An interlayer exciton

The carriers' planes are d = 5 apart, so v = 1/√(r² + 25). In excitonic units the relative motion in the continuum plane has H = −½∇² + V, with V = −v. Enclose E, the second level with angular momentum m = 2.

Bounds are rounded outwards (lower ones down, upper ones up), and coefficients so as to lower each tangent and raise the parabola. Gaps and percentages come from the printed numbers.

On radial functions, with measure r dr, H = −½(d²/dr² + (1/r)d/dr) + 2/r² + V. Near 0, v ≈ 0.2 − 0.004r², and far out v ≈ 1/r − 12.5/r³. Since V ≥ −1/r, the Coulomb level with one node, n = 7/2, gives E ≥ −1²/(2·3.5²) = −2/49. V is convex in 1/r, so it lies above its tangent at r = 14, −0.00761 − 0.8353/r. Hence E ≥ −0.00761 − 0.8353²/(2·3.5²) ≥ −0.03609. V is concave in r², so it lies below the parabola −0.05598 + 0.00002694r² that touches at r = 26. Its frequency is ω = √0.00005388, so E ≤ −0.05598 + 5ω ≤ −0.01927.

Some values, each from the unrounded v:
r | r·v | V | tangent | parabola
0.6 | 0.119 | −0.199 | −1.40 | −0.0560
2 | 0.371 | −0.186 | −0.425 | −0.0559
5 | 0.707 | −0.141 | −0.175 | −0.0553
10 | 0.894 | −0.0894 | −0.0911 | −0.0533
20 | 0.970 | −0.0485 | −0.0494 | −0.0452
30 | 0.986 | −0.0329 | −0.0355 | −0.0317
50 | 0.995 | −0.0199 | −0.0243 | 0.0114
100 | 0.999 | −0.00999 | −0.0160 | 0.213

Temple's E ≥ ⟨H⟩ − variance/(ρ − ⟨H⟩) needs a floor ρ under all but two levels of m = 2. The tangent at r = 22, with n = 9/2, gives −0.00218 − 0.9273²/(2·4.5²) ≥ −0.02342. That is used as ρ.

Lehmann's and Ritz's bounds from r² (1 + αr)exp(−αr), with a geometric sequence of α chosen afresh in each row. The moments (uncertified) are Ritz's, and the variance is that of the mixture with the highest Temple bound. Gaps are relative to the binding at the best upper bound.
functions | first α | ratio | ⟨r⟩ | ⟨v⟩ | variance | lower | upper | gap/binding | seconds, given the α
2 | 0.2 | 1.5 | 23.6 | 0.0496 | 5.6e-6 | −0.03172 | −0.03098 | 0.024 | 0.006
3 | 0.24 | 1.3 | 21.4 | 0.0543 | 3.8e-7 | −0.031238 | −0.031188 | 0.0016 | 0.008
4 | 0.2 | 1.3 | 21.7 | 0.0539 | 2.4e-7 | −0.031213 | −0.031187 | 8.3e-4 | 0.008
6 | 0.2 | 1.2 | 21.7 | 0.0538 | 2.2e-9 | −0.03119662 | −0.03119632 | 9.6e-6 | 0.01
9 | 0.2 | 1.2 | 21.7 | 0.0538 | 2.5e-12 | −0.03119633721 | −0.03119633688 | 1.1e-8 | 0.01

So −0.03119633721 ≤ E ≤ −0.03119633688. Half of the variance comes from r < 7.4 with two functions, and from r < 2.0 with 9. Relative to the binding energy, the earlier lower bounds fall short of the best upper one by 31% (Coulomb) and 16% (tangent).

Varying d:
d | tangent | parabola | lower | upper
1.75 | −0.04005 | −0.01988 | −0.037924 | −0.037923
3.5 | −0.03813 | −0.01961 | −0.034021 | −0.034020
5 | −0.03609 | −0.01927 | −0.031197 | −0.031196
7 | −0.03334 | −0.01869 | −0.028138 | −0.028137
14 | −0.02575 | −0.0164 | −0.021256 | −0.021255